First stop band for sound in a laminate of three layers

Longitudinal waves cross an infinite laminate of period 1, obeying −(p u′)′ = λ w u with λ = (2πν)². Its layers have thicknesses d = 0.1, 0.2 and 0.7, moduli p = 4, 5 and 50, and densities w = 5, 5 and 5. Bound the frequencies ν₁ and ν₂ at the edges of the first gap.

Bounds are rounded outwards (lower ones down, upper ones up). Percentages come from the printed numbers, and those after “at least” are rounded down.

The edges are the two lowest antiperiodic eigenvalues λⱼ = 1/xⱼ, and by Hadamard's theorem the period's transfer matrix has (2 + tr T)/4 = Π(1 − λxⱼ). A layer with r = d/p, m = wd and φ² = λrm multiplies (u, pu′) by [[cos φ, r sin φ/φ], [−λm sin φ/φ, cos φ]]. The running product T is a power series with exact rational coefficients, shown here cut short and rounded:

through layer | r | m | T₁₁ | T₁₂ | T₂₁ | T₂₂
1 | 0.025 | 0.5 | 1 − 0.00625λ + 6.5104×10⁻⁶λ² | 0.025 − 5.2083×10⁻⁵λ | −0.5λ + 0.0010417λ² | 1 − 0.00625λ + 6.5104×10⁻⁶λ²
2 | 0.04 | 1 | 1 − 0.04625λ + 0.00037318λ² | 0.065 − 0.0010688λ | −1.5λ + 0.023958λ² | 1 − 0.05125λ + 0.00041693λ²
3 | 0.014 | 3.5 | 1 − 0.09175λ + 0.0021133λ² | 0.079 − 0.0034931λ | −5λ + 0.25117λ² | 1 − 0.30325λ + 0.0073711λ²

The full, unrounded product has
(2 + tr T)/4 ≈ 1 − 0.09875 λ + 0.002371099 λ² − 2.252296×10⁻⁵ λ³ + 1.144198×10⁻⁷ λ⁴ − 3.614882×10⁻¹⁰ λ⁵ + …

The xⱼ are the Green's operator's eigenvalues, all positive, and Newton's identities give its traces sₙ = Σ xⱼⁿ:
s₁ = Σr Σm/4 = 0.079×5/4 = 0.09875
s₂ ≈ 0.09875 s₁ − 0.002371099 × 2 ≈ 0.005009365
s₃ ≈ 0.09875 s₂ − 0.002371099 s₁ + 2.252296×10⁻⁵ × 3 ≈ 0.0003280976
s₄ ≈ 0.09875 s₃ − 0.002371099 s₂ + 2.252296×10⁻⁵ s₁ − 1.144198×10⁻⁷ × 4 ≈ 2.228840×10⁻⁵
s₅ ≈ 0.09875 s₄ − 0.002371099 s₃ + 2.252296×10⁻⁵ s₂ − 1.144198×10⁻⁷ s₁ + 3.614882×10⁻¹⁰ × 5 ≈ 1.526362×10⁻⁶

Since x₁ ≤ s₁, ν₁ ≥ 0.506 (Lyapunov, Krein). The ratio sₙ/sₙ₋₁ bounds x₁ from below, being a weighted mean of the xⱼ. Likewise the roots of (s₃ − xs₂)(s₅ − xs₄) = (s₄ − xs₃)² are Ritz values, and bound x₁ and x₂ from below. From these s₂ to s₅, x² − 0.0832773x + 0.00100506 ≈ 0, so x₁ ≥ 0.068633 and x₂ ≥ 0.0146. Each leaves less of s₅ for the other: x₁⁵ + x₂⁵ ≤ s₅, with x₂ ≤ x₁, gives x₁ ≤ 0.068659 and x₂ ≤ 0.0204. The exact traces confirm all four. Without rounding, in terms of ν = 1/(2π√x), and ending at other traces, against a true gap of about 0.63453 (uncertified, from the roots of 2 + tr T):

last trace | ν₁ | ν₂ | share of the gap proved
1 | ≥ 0.506 | ≥ 0.716 | none
2 | [0.598, 0.707] | ≥ 0.716 | 1.42%
3 | [0.606, 0.622] | ≥ 0.837 | 33.9%
4 | [0.6071, 0.6092] | [0.961, 1.777] | 55.4%
5 | [0.60739, 0.60751] | [1.11, 1.32] | 79.2%
6 | [0.6074178, 0.6074235] | [1.203, 1.256] | 93.9%
7 | [0.6074189, 0.6074193] | [1.232, 1.245] | 98.4%
8 | [0.6074190, 0.6074191] | [1.2397, 1.2426] | 99.6%
9 | [0.6074190, 0.6074191] | [1.24145, 1.24210] | 99.9%

Nine traces take 19 ms and forbid 0.6074191 < ν < 1.24145, a band 69% as wide as its central frequency. By their upper bounds, the two edges supply at least 69% and 16% of s₁, and 98% and 1.3% of s₃. The travel time is Σ√(rm) ≈ 0.112 + 0.200 + 0.221, so Bragg's condition gives ν ≈ 0.938, inside the gap.